LiH³⁺ at a bond length of 0.4 in a spheroidal cavity: a lower bound from the local energy, built term by term

An electron moves around two fixed nuclei on the z axis: A, of charge 3, at z = −0.2, and B, of charge 1, at z = 0.2. Its distances are a from A and b from B. A hard wall confines it to a + b ≤ 1.6. E is the ground-state energy. In atomic units, without the constant Coulomb energy between A and B,
  H = −∇²/2 + V, with V = −3/a − 1/b.
A large variational calculation gives E ≈ −4.9577 (computed). The task is to prove a lower bound without a basis set.

Use the prolate spheroidal coordinates λ = 5(a + b)/2 and μ = 5(a − b)/2, and let p = λ² − μ², so that 1 ≤ λ ≤ 4, −1 ≤ μ ≤ 1 and V = 10μ/p − 20λ/p. The lowest state is unique and has no nodes, so it is a function of λ and μ. With Δ = ∇²,
  |∇λ|² = 25(λ² − 1)/p, |∇μ|² = 25(1 − μ²)/p, ∇λ·∇μ = 0, Δλ = 50λ/p, Δμ = −50μ/p.

The local energy of φ = exp(−S) is
  W = Hφ/φ = V + ΔS/2 − |∇S|²/2.
For any state ψ of this form, integration by parts gives ⟨ψ|H − W|ψ⟩ = ∫|∇ψ − ψ∇φ/φ|²/2 ≥ 0, so E ≥ inf W (Barta's inequality). Here S must be finite inside the region. It may have cusps, but no kink across a surface, which would add a delta function to W. W is concave in the coefficients of S, so optimizing them is a convex problem with one constraint for each configuration, and only a few constraints are active. Adding a multiple of f to S changes W at the rate Δf/2 − ∇S·∇f. It can raise the best bound by at most its coefficient times the sum of these rates, weighted by the active constraints' Lagrange multipliers. Limits are for ε → 0⁺. Where W diverges, the constraint is that its leading coefficient is not negative, and the rates are those of that coefficient. The rates use the printed coefficients. Multipliers and optimized values are only computed. The multipliers add up to 1, apart from those where W diverges, and negligible ones are left out. “Proved” means that W ≥ the bound, with its denominators cleared, was verified rigorously for all configurations by Bernstein subdivision. Proved bounds are rounded down, and the gaps and their percentages come from the bounds and E as printed.

Start with S = αλ + βμ + γ ln(4 − λ), for which
  W = −25β²(1 − μ²)/(2p) + 5(5α − 4)λ/p + 5(2 − 5β)μ/p − 25γλ/(p(4 − λ)) − 25γ(λ² − 1)/(2p(4 − λ)²) − 25(α − γ/(4 − λ))²(λ² − 1)/(2p).
With γ = −0.6, β = 0.4 and α = 0.6, E ≥ −6.85 is proved, which leaves a gap of 1.9 to the computed E.
At the optimum, the active constraints are:
  (1) λ = 2.8, μ = 1 (on the axis, 0.36 from B): multiplier 1
  (2) λ = 1, μ = ε − 1 (at A): εW → 25α/2 + 25β/2 − 25γ/6 − 15, multiplier 0.84
  (3) λ = 1 + ε, μ = 1 (at B): εW → 25α/2 − 25β/2 − 25γ/6 − 5, multiplier 0.55
Constraint (1) lies on μ = 1, where
  W = −25γλ/((4 − λ)(λ² − 1)) − 25γ/(2(4 − λ)²) + 5(2 − 5β)/(λ² − 1) + 5(5α − 4)λ/(λ² − 1) − 25(α − γ/(4 − λ))²/2.

Each new term comes from a scan of simple ones, with constants sized from the variational wave function. Every candidate in turn is added, with all the coefficients roughly optimized, and one is picked by how much of the gap it closes, with a penalty for a long Δf. The other candidates shown are sampled afterwards, favouring those that gain, but leaving out any that beat it or nearly tie. Pairs of the candidates shown are tried too, though some may be skipped. A pair is kept only if it looks clearly better than those tried that include the term picked and have no tiny coefficient. The search also tries dropping a term that it added earlier, or changing any constant in it. These tries are reported only when they are adopted.

Round 1. About 45 candidates are tried for a term δf, including these:
  f = ln(5 + λ + μ), Δf = (50(λ − μ)/(5 + λ + μ) + 25(μ² − λ²)/(5 + λ + μ)²)/p.
  f = ln(λ), Δf = 25(1/λ² + 1)/p.
  f = ln(4 − μ), Δf = (50μ/(4 − μ) − 25(1 − μ²)/(4 − μ)²)/p.
  f = 1/(3 + μ), Δf = (50μ/(3 + μ)² + 50(1 − μ²)/(3 + μ)³)/p.
  f = μ²/λ, Δf = 50(1/λ − μ²/λ³ − 3μ²/λ)/p.
With all the coefficients optimized again:
  f | rates at (1), (2), (3) | weighted sum | best δ | bound
  ln(5 + λ + μ) | −2.5, 5, 0 | 1.7 | 1.1 | −6.55
  ln(λ) | −7.8, 13, 13 | 10 | 0.083 | −6.48
  ln(4 − μ) | 1.2, −2.5, 4.2 | 1.4 | 1.3 | −5.17
  1/(3 + μ) | 0.23, −3.1, 0.78 | −1.9 | −0.97 | −5.56
  μ²/λ | 0.73, −38, −38 | −52 | −0.048 | −5.46
Keep ln(4 − μ), so that S = αλ + βμ + γ ln(4 − λ) + δ ln(4 − μ).
With δ = 1.3, γ = −0.8, β = 0.74 and α = 0.454, E ≥ −5.19 is proved, which leaves a gap of 0.23.
At the optimum, the active constraints are:
  (1) λ = 2.82, μ = −0.89 (0.39 from A): multiplier 0.33
  (2) λ = 2.83, μ = 0.23 (0.52 from B): multiplier 0.29
  (3) λ = 1.09, μ = 0.25 (0.17 from B): multiplier 0.29
  (4) λ = 1.09, μ = −0.86 (0.046 from A): multiplier 0.09

Round 2. About 45 candidates are tried for a term ηf, including these:
  f = ln(5 + λ), Δf = (50λ/(5 + λ) − 25(λ² − 1)/(5 + λ)²)/p.
  f = μ³, Δf = 150(μ − 2μ³)/p.
  f = ln(λ).
  f = ln(0.5 + λ + μ), Δf = (50(λ − μ)/(0.5 + λ + μ) + 25(μ² − λ²)/(0.5 + λ + μ)²)/p.
  f = λμ², Δf = 50(λ − 2λμ²)/p.
  f = λ², Δf = 50(3λ² − 1)/p.
With all the coefficients optimized again:
  f | rates at (1), (2), (3), (4) | weighted sum | best η | bound
  ln(5 + λ) | −2.5, −2.2, 3.4, 8.6 | 0.30 | 0.97 | −5.072
  μ³ | 4.6, 1.8, 13, 54 | 11 | 0.00051 | −5.173
  ln(λ) | −7.8, −7.1, 18, 44 | 4.5 | 0.037 | −5.122
  ln(0.5 + λ + μ) | −8.2, −6.1, 0.34, 110 | 5.5 | no gain (meaning under about 1% of what is left to gain)
  λμ² | −26, 5.1, 17, −22 | −4.2 | no gain
  λ² | −75, −69, 50, 130 | −19 | −0.012 | −5.046
Keep λ², so that S = αλ + βμ + γ ln(4 − λ) + δ ln(4 − μ) + ηλ².
With η = −0.013, δ = 1.26, γ = −0.95, β = 0.729 and α = 0.444, E ≥ −5.05 is proved, which leaves a gap of 0.092.
At the optimum, the active constraints are:
  (1) λ = 1.51, μ = 0.25 (0.25 from B): multiplier 0.5
  (2) λ = 1.52, μ = −0.87 (0.13 from A): multiplier 0.31
  (3) λ = 3.2, μ = 0.3 (0.58 from B): multiplier 0.19

Round 3. About 40 candidates are tried for a term ζf, including these:
  f = μ²/(0.1 + μ²), Δf = (50(1 − 3μ²)/(0.1 + μ²) + 50(7μ⁴ − 5μ²)/(0.1 + μ²)² + 200(μ⁴ − μ⁶)/(0.1 + μ²)³)/p.
  f = 1/λ², Δf = 50(1/λ² − 3/λ⁴)/p.
  f = μ³.
  f = μ⁵, Δf = 250(2μ³ − 3μ⁵)/p.
  f = λ/(2 + λ), Δf = (50λ/(2 + λ) + 50(1 − 2λ²)/(2 + λ)² + 50(λ³ − λ)/(2 + λ)³)/p.
  f = ln(3 − μ²), Δf = (50(3μ² − 1)/(3 − μ²) + 100(μ⁴ − μ²)/(3 − μ²)²)/p.
  f = λ⁴, Δf = 100(5λ⁴ − 3λ²)/p.
With all the coefficients optimized again:
  f | rates at (1), (2), (3) | weighted sum | best ζ | bound
  μ²/(0.1 + μ²) | −35, −4.2, −8.2 | −20 | no gain
  1/λ² | 5.0, 7.4, 2.3 | 5.2 | 0.0076 | −5.012
  μ³ | 6.6, 17, 1.6 | 8.9 | 0.00050 | −5.044
  μ⁵ | 1.5, 9.1, 0.54 | 3.7 | no gain
  λ/(2 + λ) | 0.25, 0.30, −2.3 | −0.22 | −0.32 | −4.982
  ln(3 − μ²) | −2.6, 6.5, −0.49 | 0.62 | no gain
  λ⁴ | 280, 400, −2200 | −150 | −0.00039 | −4.987
Keep λ/(2 + λ), so that S = αλ + βμ + γ ln(4 − λ) + δ ln(4 − μ) + ηλ² + ζλ/(2 + λ).
With ζ = −0.32, η = −0.026, δ = 1.23, γ = −0.986, β = 0.7211 and α = 0.5194, E ≥ −4.983 is proved, which leaves a gap of 0.025.
At the optimum, the active constraints are:
  (1) λ = 1.8, μ = 0.24 (0.31 from B): multiplier 0.586
  (2) λ = 1.81, μ = −0.88 (0.19 from A): multiplier 0.23
  (3) λ = 3.35, μ = 0.24 (0.62 from B): multiplier 0.1
  (4) λ = 1, μ = 0.24 (between A and B, 0.15 from B): multiplier 0.06
  (5) λ = 1, μ = −0.88 (between A and B, 0.024 from A): multiplier 0.02
  (6) λ = 3.4, μ = −1 (on the axis, 0.48 from A): multiplier 0.004
Constraint (4) lies on λ = 1, where
  W = 5(45α − 15γ + 10ζ + 90η − 36)/(9(1 − μ²)) + 5(2 − 5β)μ/(1 − μ²) + 25δμ/((1 − μ²)(4 − μ)) − 25δ/(2(4 − μ)²) − 25(β − δ/(4 − μ))²/2.

Round 4. About 35 candidates are tried for a term κf, including these:
  f = ln(3 + λ² − μ²), Δf = (100(λ² − μ² − λ⁴ + μ⁴)/(3 + λ² − μ²)² − 50(2 − 3λ² − 3μ²)/(3 + λ² − μ²))/p.
  f = ln(1 + λ − μ), Δf = (50(λ + μ)/(1 + λ − μ) + 25(μ² − λ²)/(1 + λ − μ)²)/p.
  f = 1/λ, Δf = −50/(λ³p).
  f = μ²/(5 + λ), Δf = (50(1 − 3μ²)/(5 + λ) − 50λμ²/(5 + λ)² + 50μ²(λ² − 1)/(5 + λ)³)/p.
Two more from the sample are left out, because their weighted sums of rates are unreliable.
With all the coefficients optimized again:
  f | rates at (1), (2), (3), (4), (5), (6) | weighted sum | best κ | bound
  ln(3 + λ² − μ²) | −1.25, 0.619, −17.4, 8.91, 104, −21.5 | 0.20 | no gain
  ln(1 + λ − μ) | −0.21, −3.2, −8.8, 20, 7.2, −8.5 | −0.43 | no gain
  1/λ | 3.2, 4.1, 3.7, −27, −110, 4.2 | −0.62 | −0.016 | −4.9731
  μ²/(5 + λ) | 0.75, −1.6, 0.20, 2.8, −23, 0.060 | −0.20 | −0.017 | −4.9811
Keep 1/λ, so that S = αλ + βμ + γ ln(4 − λ) + δ ln(4 − μ) + ηλ² + ζλ/(2 + λ) + κ/λ.
With κ = −0.016, ζ = −0.52, η = −0.0307, δ = 1.23, γ = −0.993, β = 0.72095 and α = 0.55614, E ≥ −4.9736 is proved, which leaves a gap of 0.016.
At the optimum, the active constraints are:
  (1) λ = 2.05, μ = −0.88 (0.23 from A): multiplier 0.526
  (2) λ = 1.19, μ = 0.24 (0.19 from B): multiplier 0.31
  (3) λ = 2.06, μ = 0.24 (0.36 from B): multiplier 0.07
  (4) λ = 3.45, μ = 0.24 (0.64 from B): multiplier 0.06
  (5) λ = 1.18, μ = −0.88 (0.060 from A): multiplier 0.03
  (6) λ = 3.5, μ = −1 (on the axis, 0.50 from A): multiplier 0.004

Round 5. About 35 candidates are tried for a term νf, including these:
  f = μ²/(5 + λ).
  f = ln(0.1 + μ²), Δf = (50(1 − 3μ²)/(0.1 + μ²) + 100(μ⁴ − μ²)/(0.1 + μ²)²)/p.
  f = ln(1 + λ² − μ²), Δf = (100(λ² − μ² − λ⁴ + μ⁴)/(1 + λ² − μ²)² − 50(2 − 3λ² − 3μ²)/(1 + λ² − μ²))/p.
  f = μ³.
  f = ln(2 − μ), Δf = (50μ/(2 − μ) − 25(1 − μ²)/(2 − μ)²)/p.
With all the coefficients optimized again:
  f | rates at (1), (2), (3), (4), (5), (6) | weighted sum | best ν | bound
  μ²/(5 + λ) | −1.04, 1.91, 0.558, 0.198, −8.12, 0.204 | −0.15 | −0.015 | −4.9729
  ln(0.1 + μ²) | −13, −4.6, −1.5, −0.53, −71, −4.0 | −11 | no gain
  ln(1 + λ² − μ²) | −8.18, 10.3, −6.95, −23.9, 68.3, −30.0 | −1.1 | no gain
  μ³ | 8.8, 11, 3.4, 1.2, 49, 6.7 | 9.8 | 0.00049 | −4.9711
  ln(2 − μ) | −2.1, 3.6, 1.2, 0.41, −11, −0.74 | −0.21 | −0.047 | −4.9668
Keep ln(2 − μ), so that S = αλ + βμ + γ ln(4 − λ) + δ ln(4 − μ) + ηλ² + ζλ/(2 + λ) + κ/λ + ν ln(2 − μ).
With ν = −0.047, κ = −0.016, ζ = −0.52, η = −0.0306, δ = 1.37, γ = −0.9927, β = 0.7343 and α = 0.55565, E ≥ −4.9671 is proved, which leaves a gap of 0.0094.

So far, S = 0.55565λ + 0.7343μ − 0.9927 ln(4 − λ) + 1.37 ln(4 − μ) − 0.0306λ² − 0.52λ/(2 + λ) − 0.016/λ − 0.047 ln(2 − μ)
gives E ≥ −4.9671. The gap is 0.50% of the first one. Optimized, all the terms give −4.9668, and leaving out one that was added earlier would give:
  without ln(4 − μ): −5.059
  without λ²: −5.044
  without λ/(2 + λ): −4.998
  without 1/λ: −4.9754

The search went further. Those steps are left out, as each gained little or was not proved, but they did lead to a better bound. The best one proved is E ≥ −4.9659, which leaves a gap of 0.0082, and comes from
  S = 0.5556λ + 0.73467μ − 0.9927 ln(4 − λ) + 1.37 ln(4 − μ) − 0.0306λ² − 0.52λ/(2 + λ) − 0.016/λ − 0.046 ln(2 − μ) + 0.00015μ⁴.